Moment hierarchy for the transverse-field Ising ferromagnet on the rhombus-decorated triangular lattice, h = 2.5

Spins 1/2 with Pauli matrices X, Y, Z sit on the infinite triangular lattice with every bond replaced by two paths of two bonds. Its 2D cell has seven sites (A, B1 to B6), and B1(1,−1) is B1 shifted by (1,−1) cells. Each cell's twelve bonds are equivalent, with J = −1: A–B1, A–B1(1,−1), A–B2, A–B2(0,−1), A–B3, A–B3(−1,0), A–B4, A–B4(−1,1), A–B5, A–B5(0,1), A–B6, A–B6(1,0).
H = Σ J ZᵢZⱼ − h Σ Xᵢ counts each bond once, with h = 2.5. Bound the ground-state energy per site, e.

Bounds and proved ranges are rounded outwards (lower ends down, upper ends up). Gaps and percentages come from the printed numbers.

Let z be the mean of ⟨ZZ⟩ over the bonds and x(A), x(B) those of ⟨X⟩ over each letter's sites. Then e = −(12/7)z − (5/14)x(A) − (15/7)x(B). Squares give a first bound. Products are symmetrized, so that anticommuting strings cancel, and a string outside H is bounded by ±1.
Call A site 0 and B1, B2, B3, B4, B5, B6, B2(0,−1), B3(−1,0), B5(0,1), B6(1,0), B1(1,−1), B4(−1,1) sites 1 to 12, with T₁ = Z₀Z₁+Z₀Z₂+Z₀Z₃+Z₀Z₄+Z₀Z₅+Z₀Z₆+Z₀Z₇+Z₀Z₈+Z₀Z₉+Z₀Z₁₀+Z₀Z₁₁+Z₀Z₁₂ and T₂ = X₀. For V = −1.21 + 0.06 T₁ + T₂,
  0 ≤ V² = 1.4641 − 0.1452 T₁ − 2.42 T₂ + 0.0036 T₁² + 0.12 T₁T₂ + T₂².
On average T₁ = 12z, T₂ = x(A), T₁² ≤ 144, T₁T₂ = 0 and T₂² = 1, so −1.7424 z − 2.42 x(A) ≥ −2.9825.
Call B1 site 0 and A, A(−1,1) sites 1 to 2, with T₁ = Z₀Z₁+Z₀Z₂ and T₂ = X₀. For V = −1.21 + 0.34 T₁ + T₂,
  0 ≤ V² = 1.4641 − 0.8228 T₁ − 2.42 T₂ + 0.1156 T₁² + 0.68 T₁T₂ + T₂².
On average T₁ = 2z, T₂ = x(B), T₁² ≤ 4, T₁T₂ = 0 and T₂² = 1, so −1.6456 z − 2.42 x(B) ≥ −2.9265.
Multiplying by 0.1476 and 0.8855 and adding gives e ≥ −3.03164 + R, with the remainder R = 0.00008 z + 0.00005 x(A) + 0.00006 x(B) (rounded away from zero). Since z ≥ −1, x(A) ≥ −1 and x(B) ≥ −1, R ≥ −0.00019. So e ≥ −3.0319.

Any state bounds e from above. These repeat a unit along the given cell vectors, perhaps with commuting or disjoint gates on top, so that interval arithmetic can evaluate them on the infinite lattice.
optimized unit | repeated by | e ≤
seven unentangled spins | (1,0) (0,1) | −2.8031
seven spins with 12 commuting gates exp(−iθSᶻSᶻ), one a bond, in local axes | (1,0) (0,1) | −2.8099
one 16-site, one 11-site and one 1-site cluster | (2,−2) (1,1) | −2.8074
one 16-site, one 11-site and one 1-site cluster joined by four 4-site gates | (2,−2) (1,1) | −2.8095

The matrix ⟨P†Q⟩ over any list of operators is positive semidefinite in every state. A ground state averaged over symmetries keeps its energy, so entries can be equated under translations and 24 point operations, and many vanish or coincide by spin symmetries and time reversal. Optimizing over the remaining entries, or moments, is a semidefinite program, whose dual certificate is verified in interval arithmetic. Lists are centred on A and B1, with 1 included, and reach is the sum of an operator's sites' distances from the centre, in bonds. For example, with A, B1, B2, B3 as sites 0 to 3, the matrix's real part includes
P \ Q | Z₀ | Z₁ | Z₂ | Z₃ | iY₀
Z₀ | 1 | z | z | z | x(A)
Z₁ | z | 1 | ⟨Z₁Z₂⟩ | ⟨Z₁Z₃⟩ | 0
Z₂ | z | ⟨Z₁Z₂⟩ | 1 | ⟨Z₁Z₂⟩ | 0
Z₃ | z | ⟨Z₁Z₃⟩ | ⟨Z₁Z₂⟩ | 1 | 0
iY₀ | x(A) | 0 | 0 | 0 | 1

rung | operators added (how many at each centre) | moments | e ≥ | relative gap to −2.8099 | uncertified z, x(A), x(B) | seconds
1 | X, Y, Z to reach 1 (39+9); H's own bond strings to reach 1 (12+2) | 37 | −2.8835 | 2.6% | 0.54, 0.52, 0.83 | <0.1
2 | X, Y, Z to reach 3 (201+96); H's own bond strings to reach 5 (84+44) | 330 | −2.8380 | 1.0% | 0.55, 0.44, 0.81 | 0.9
3 | other Pauli strings on bonds to reach 3 (192+192) | 1197 | −2.8168 | 0.25% | 0.54, 0.40, 0.81 | 4
4 | X, Y, Z to reach 6 (543+606); H's own bond strings to reach 9 (228+164) | 2783 | −2.8156 | 0.20% | 0.55, 0.39, 0.81 | 59

Starting from rung 3's −2.8168, each group of operators is either dropped or extended by one shell, and the extensions' gains were used to choose rung 4:
operators | e ≥ if dropped | next reach (how many) | moments | e ≥ if extended
X, Y, Z | −2.8284 | 4 (237+276) | 1531 | −2.8163
H's own bond strings | −2.8173 | 7 (120+120) | 1394 | −2.8168
other Pauli strings on bonds | −2.8380 | not run | – | –
Dropping other Pauli strings on bonds costs most, 0.0212 or 307% of that rung's gap. Of the extensions that were run, that of X, Y, Z gains most, 0.0005 or 7.2% of that rung's gap.

Rung 4 raises the −3.0319 worked out above to −2.8156, with a separate certificate that isn't printed. So −2.8156 ≤ e ≤ −2.8099, which is 0.0068 to 0.0125 below the unentangled state's −2.8031. Quantum Monte Carlo on 1008 sites at temperature 1/10 gives an uncertified −2.8109 ± 0.0007. Minimizing and maximizing a mean under rung 3 and e ≤ −2.8099 bounds it too.
symmetry-averaged mean | rung 4, uncertified | best trial state | proved range
z | 0.547 | 0.556 | 0.469 to 0.613
x(A) | 0.392 | 0.365 | 0.278 to 0.517
x(B) | 0.811 | 0.805 | 0.764 to 0.857
ZZ on A–A(1,0) (2 steps) | 0.822 | not run | 0.686 to 0.917
ZZ on A–B1(1,0) (3 steps) | 0.525 | not run | 0.427 to 0.604
ZZ on A–B1(−1,0) (3 steps) | 0.523 | not run | 0.426 to 0.604
ZZ on A–A(1,1) (4 steps) | 0.815 | not run | not run
ZZ on A–A(2,0) (4 steps) | 0.814 | not run | not run

At other values of h, rung 3 and a state with commuting gates, its repeating unit and angles chosen afresh for each row, give these bounds, beside the rung's uncertified means:
h | e ≥ | e ≤ | relative gap | z | x(A) | x(B) | ZZ on A–A(1,0)
1 | −1.9236 | −1.9234 | 0.010% | 0.89 | 0.10 | 0.45 | 0.99
1.5 | −2.1610 | −2.1602 | 0.037% | 0.78 | 0.17 | 0.61 | 0.97
2 | −2.4630 | −2.4603 | 0.11% | 0.67 | 0.27 | 0.72 | 0.92
3 | −3.2147 | −3.2011 | 0.42% | 0.41 | 0.56 | 0.88 | 0.64
3.5 | −3.6516 | −3.6316 | 0.55% | 0.27 | 0.73 | 0.94 | 0.38
4.5 | −4.6022 | −4.5955 | 0.15% | 0.13 | 0.91 | 0.98 | 0.08